Temple and Schur bounds for Ni₂Mn₂ as a butterfly

Sites 1, 2 are Ni²⁺ (s = 1); sites 3, 4 are Mn²⁺ (s = 5/2). H = Σ J Sᵢ·Sⱼ over 5 bonds (model values, cm⁻¹):
J = 20 on 1–2
J = 10 on 2–3
J = 8 on 1–3, 1–4
J = 6 on 2–4
Bound E(S), the lowest energy of total spin S, and find the ground state's spin.

Bounds are rounded outwards (lower ones down, upper ones up), and the squared elements w and the terms of Schur's sum are rounded up. Errors and differences come from the printed numbers.

With S(…) summing spins, H is H₀ = 20 S₁·S₂ + 8 S(1,2)·S(3,4) plus V = 2 S₂·S₃ − 2 S₂·S₄. If S(1,2) and S(3,4) have spins a and b, H₀ has Kambe's levels ε = 6 a(a+1) − 4 b(b+1) + 4 S(S+1) − 40. Piece by piece,
  2 S₂·S₃ ≥ −2×1×(5/2 + 1) = −7
  −2 S₂·S₄ ≥ −2×1×(5/2) = −5
So V ≥ −7 − 5 = −12.

By Weyl, a sector's nth level is at least its nth ε − 12; ρ is this bound for n = 2. Its first Kambe state has ⟨H⟩ = η ≥ E, where each bond of V adds J × projection factors × the dot product of the groups it joins. V's squared elements w to other states follow from 6j symbols, and only nonzero ones are listed. Temple gives E ≥ η − Σw/(ρ − η) if η < ρ. The Schur complement gives E ≥ L if L < ρ and Σ w/(ε − 12 − L) ≤ η − L.

S = 3, 9 multiplets: (a, b) = (2, 5) at ε = −76, (1, 4) at −60, (0, 3) at −40, (2, 4) at −36, …
  η = −76 + 2×(1/2)×(1/2)×(−12) − 2×(1/2)×(1/2)×(−12) = −76, and ρ = −72.
  To (1, 4) at −60: w = (2 + 2)²×55/72 < 12.223
  To (2, 4) at −36: w = (2 + 2)²×11/24 < 7.3334
  Temple: E ≥ −76 − 19.5564/4 ≥ −80.890.
  Schur: L = −78.211 works, as 12.223/6.211 + 7.3334/30.211 ≤ 1.96797 + 0.24274 = 2.21071 ≤ 2.211.

S = 4, 8 multiplets: (a, b) = (1, 5) at ε = −68, (2, 5) at −44, (0, 4) at −40, (1, 4) at −28, …
  η = −68 + 2×(1/2)×(1/2)×(−6) − 2×(1/2)×(1/2)×(−6) = −68, and ρ = −56.
  To (0, 4) at −40: w = (2 + 2)²×55/54 < 16.3
  To (1, 4) at −28: w = (2 + 2)²×11/36 < 4.889
  To (2, 4) at −4: w = (2 + 2)²×7/108 < 1.038
  Temple: E ≥ −68 − 22.227/12 ≥ −69.853.
  Schur: L = −69.139 works, as 16.3/17.139 + 4.889/29.139 + 1.038/53.139 ≤ 0.9511 + 0.1678 + 0.0196 = 1.1385 ≤ 1.139.

S = 2, 9 multiplets: (a, b) = (2, 4) at ε = −60, (1, 3) at −52, (0, 2) at −40, (1, 2) at −28, …
  η = −60 + 2×(1/2)×(1/2)×(−10) − 2×(1/2)×(1/2)×(−10) = −60, and ρ = −64.
  To (1, 3) at −52: w = (2 + 2)²×10/7 < 22.86
  To (2, 3) at −28: w = (2 + 2)²×5/7 < 11.43
  Temple fails, as η ≥ ρ.
  Schur: L = −67.315 works, as 22.86/3.315 + 11.43/27.315 ≤ 6.896 + 0.4185 = 7.3145 ≤ 7.315.

Diagonalization certifies −76.95337 ≤ E(3) ≤ −76.95336. Errors from that upper end, relative to η − E ≈ −76 + 76.95336 = 0.95336, with Schur and Ritz keeping the lowest Kambe states exactly:
  Weyl: ≥ −88 (1159%)
  Temple: ≥ −80.890 (413%)
  1 state: ≥ −78.211 (132%), ≤ −76 (100%)
  2 states: ≥ −77.038 (8.9%), ≤ −76.730 (23%)
  3 states: ≥ −77.021 (7.1%), ≤ −76.766 (20%)
  5 states: ≥ −76.95342 (<0.01%), ≤ −76.95314 (0.023%)

For other spins Weyl gives E(1) ≥ −56 from (1, 2), E(0) ≥ −52 from (0, 0), E(5) ≥ −52 from (0, 5), and no less for the rest. So S = 3 is lowest, by between −69.139 + 76.95336 = 7.81436 and −68 + 76.95337 = 8.95337 cm⁻¹.